Order of two Bloch levels at N in a body-centred cubic lattice with space group Im3̄m

A particle in the infinite continuum has H = −∇² + V, with

V = −0.8 C₁ + C₂
C₁ = cos 2x + cos 2y + cos 2z
C₂ = cos 2x cos y cos z + cyclic

Lengths are in units of a/2π and energies of (2πħ/a)²/2m, for a cube of side a. Reciprocal vectors G = (h, j, l) have integer entries with h + j + l even, and |G|² = h² + j² + l².

At Bloch vector k = (1/2, 1/2, 0), sector A is even under (x, y, z) → (−y, −x, z), (y, x, −z) and (x, y, −z). Sector B is even under (y, x, z) and (y, x, −z), and odd under (−y, −x, z). Bound their lowest levels, E_A and E_B, and Δ = E_B − E_A. “+ cyclic” adds the two images, under x → y → z → x, of all the terms before it in its sum.

Bounds are rounded outwards (lower ones down, upper ones up), and each term in a sum's upper bound is rounded up. Percentages and bounds on Δ come from the printed numbers.

Term by term V ≥ −(0.8×3 + 1×3) = −5.4, and subdividing the cell proves V ≥ v = −3.41.

Sector A has symmetrized waves of kinetic energy 0.5, 1.5, 2.5, …, of which ten are needed.

function | kinetic energy t | mean square
f₁ = cos(x/2 + y/2) | 0.5 | 1/2
f₂ = cos(3x/2 − y/2) + cos(x/2 − 3y/2) | 2.5 | 1
f₃ = cos(3x/2 + y/2) cos z + cos(x/2 + 3y/2) cos z | 3.5 | 1/2
f₄ = cos(x/2 + y/2) cos 2z | 4.5 | 1/4
f₅ = cos(3x/2 − 3y/2) cos z | 5.5 | 1/4
f₆ = cos(5x/2 + y/2) + cos(x/2 + 5y/2) | 6.5 | 1
f₇ = cos(3x/2 − y/2) cos 2z + cos(x/2 − 3y/2) cos 2z | 6.5 | 1/2
f₈ = cos(5x/2 − y/2) cos z + cos(x/2 − 5y/2) cos z | 7.5 | 1/2
f₉ = cos(3x/2 + 3y/2) cos 2z | 8.5 | 1/4
f₁₀ = cos(5x/2 + 3y/2) cos z + cos(3x/2 + 5y/2) cos z | 9.5 | 1/2

C₁f₁ = (1/2) f₂ + f₄ + (1/2) f₆
C₂f₁ = (1/4) f₃ + (1/4) f₄ + (1/2) f₅ + (1/4) f₇ + (1/4) f₈ + (1/4) f₉ + (1/4) f₁₀
Vf₁ = −0.4 f₂ + 0.25 f₃ − 0.55 f₄ + 0.5 f₅ − 0.4 f₆ + 0.25 f₇ + 0.25 f₈ + 0.25 f₉ + 0.25 f₁₀

So f₁ has energy θ = 0.5, and squared couplings (after normalization) w₂ = 0.4²×2 = 0.32, w₃ = 0.25² = 0.0625, w₄ = 0.55²/2 = 0.15125, w₅ = 0.5²/2 = 0.125, w₆ = 0.4²×2 = 0.32, w₇ = 0.25² = 0.0625, w₈ = 0.25² = 0.0625, w₉ = 0.25²/2 = 0.03125 and w₁₀ = 0.25² = 0.0625. W = V − v is nonnegative with mean 3.41 in f₁, so Cauchy–Schwarz gives W ≥ |Wf₁⟩⟨Wf₁|/⟨f₁, Wf₁⟩ (Aronszajn). This rank-one term lifts the lowest level of −∇² + v from −2.91 to at least E, for any E between that and the next level, −1.91, at which Σ w/(t + v − E) ≤ 3.41²/(E + 2.91) − 3.41. At E = −1.92 the left side is 0.32/1.01 + 0.0625/2.01 + 0.15125/3.01 + 0.125/4.01 + 0.3825/5.01 + 0.0625/6.01 + 0.03125/7.01 + 0.0625/8.01 ≤ 0.317 + 0.032 + 0.051 + 0.032 + 0.077 + 0.011 + 0.005 + 0.008 = 0.533 and the right is at least 8.335, so E_A ≥ −1.92. V averages 0 in f₂, so f₁ + u f₂ has energy (0.5 − 1.6 u + 5 u²)/(1 + 2 u²), and u = 0.19 gives E_A ≤ 0.36.

Sector B starts at t = 0.5, 2.5, 3.5, …, of which nine are needed.

function | t | mean square
g₁ = sin(x/2 + y/2) | 0.5 | 1/2
g₂ = sin(3x/2 − y/2) − sin(x/2 − 3y/2) | 2.5 | 1
g₃ = sin(3x/2 + y/2) cos z + sin(x/2 + 3y/2) cos z | 3.5 | 1/2
g₄ = sin(x/2 + y/2) cos 2z | 4.5 | 1/4
g₅ = sin(5x/2 + y/2) + sin(x/2 + 5y/2) | 6.5 | 1
g₆ = sin(3x/2 − y/2) cos 2z − sin(x/2 − 3y/2) cos 2z | 6.5 | 1/2
g₇ = sin(5x/2 − y/2) cos z − sin(x/2 − 5y/2) cos z | 7.5 | 1/2
g₈ = sin(3x/2 + 3y/2) cos 2z | 8.5 | 1/4
g₉ = sin(5x/2 + 3y/2) cos z + sin(3x/2 + 5y/2) cos z | 9.5 | 1/2

C₁g₁ = −(1/2) g₂ + g₄ + (1/2) g₅
C₂g₁ = −(1/4) g₃ − (1/4) g₄ + (1/4) g₆ + (1/4) g₇ + (1/4) g₈ + (1/4) g₉
Vg₁ = 0.4 g₂ − 0.25 g₃ − 1.05 g₄ − 0.4 g₅ + 0.25 g₆ + 0.25 g₇ + 0.25 g₈ + 0.25 g₉

Here θ = 0.5, and w₂ = 0.4²×2 = 0.32, w₃ = 0.25² = 0.0625, w₄ = 1.05²/2 = 0.55125, w₅ = 0.4²×2 = 0.32, w₆ = 0.25² = 0.0625, w₇ = 0.25² = 0.0625, w₈ = 0.25²/2 = 0.03125 and w₉ = 0.25² = 0.0625. Now W has mean 3.41, and E = −1.05 lies between −2.91 and −0.91. The sum is 0.32/0.14 + 0.0625/1.14 + 0.55125/2.14 + 0.3825/4.14 + 0.0625/5.14 + 0.03125/6.14 + 0.0625/7.14 ≤ 2.286 + 0.055 + 0.258 + 0.093 + 0.013 + 0.006 + 0.009 = 2.720, against 3.41²/1.86 − 3.41 ≥ 2.841, so E_B ≥ −1.05. V averages 0 in g₂, so g₁ + u g₂ has energy (0.5 + 1.6 u + 5 u²)/(1 + 2 u²), and u = −0.19 gives E_B ≤ 0.36.

So far −1.41 ≤ Δ ≤ 2.28, which leaves the order open. Now let P project on a sector's n functions of least kinetic energy, listed above or not. Ritz's upper bound ignores the rest. Schur's lower bound keeps the couplings to them, but lowers V to −3.41 among them. Aronszajn's lowers W = V + 3.41 ≥ 0 to WP(PWP)⁻¹PW, and also bounds the second level, which Temple's inequality needs.

sector | n | Ritz (upper) | Schur | Aronszajn | Temple | (upper − best lower)/splitting | time
A | 1 | 0.50 | −1.92 | −1.92 | no bound | 3283% | 5 ms
A | 3 | 0.35 | −0.39 | −0.26 | no bound | 828% | 5 ms
A | 7 | 0.24 | 0.03 | 0.05 | −0.87 | 258% | 5 ms
A | 16 | 0.1284 | 0.1194 | 0.1199 | 0.0162 | 12% | 6 ms
A | 38 | 0.12154 | 0.12133 | 0.12133 | 0.11631 | 0.28% | 9 ms
A | 85 | 0.12135796 | 0.12135743 | 0.12135744 | 0.12133262 | 0.00071% | 18 ms
B | 1 | 0.50 | −1.17 | −1.05 | no bound | 2103% | 4 ms
B | 3 | 0.34 | −0.32 | −0.22 | −1.64 | 760% | 4 ms
B | 7 | 0.089 | 0.024 | 0.030 | −0.069 | 80% | 3 ms
B | 16 | 0.0516 | 0.0468 | 0.0470 | 0.0251 | 6.2% | 4 ms
B | 37 | 0.047698 | 0.047636 | 0.047638 | 0.047081 | 0.081% | 8 ms
B | 84 | 0.04764385 | 0.04764363 | 0.04764363 | 0.04763996 | 0.00030% | 18 ms

Hence −0.07371433 ≤ Δ ≤ −0.07371359, and B is lower. Among all the levels at this k (uncertified), E_A is band 2 and E_B is band 1.

First-order perturbation theory gives Δ = 0, missing the splitting. Second order gives 0.5 − 0.32/2 − 0.0625/3 − 0.15125/4 − 0.125/5 − 0.3825/6 − 0.0625/7 − 0.03125/8 − 0.0625/9 ≈ 0.173 for A, which is provably too high, by about 70% of |Δ|. For B it gives 0.5 − 0.32/2 − 0.0625/3 − 0.55125/4 − 0.3825/6 − 0.0625/7 − 0.03125/8 − 0.0625/9 ≈ 0.098, which is provably too high, by about 68% of |Δ|.

Against E_B ≈ 0.0476, at n = 7 the Ritz value, 0.0881, is 0.0405 too high and the Schur bound, 0.0247, is 0.0229 too low. The omitted part of the state has mean kinetic energy 8.9 and mean potential −0.6 (uncertified), where the bound assumes −3.41. Giving every omitted function the least of their kinetic energies, 7.5, makes the Schur bound 0.0002, which multiplies its error by 2.1. Using the floor −5.4 instead makes the Schur bound −0.0185, which multiplies its error by 2.9.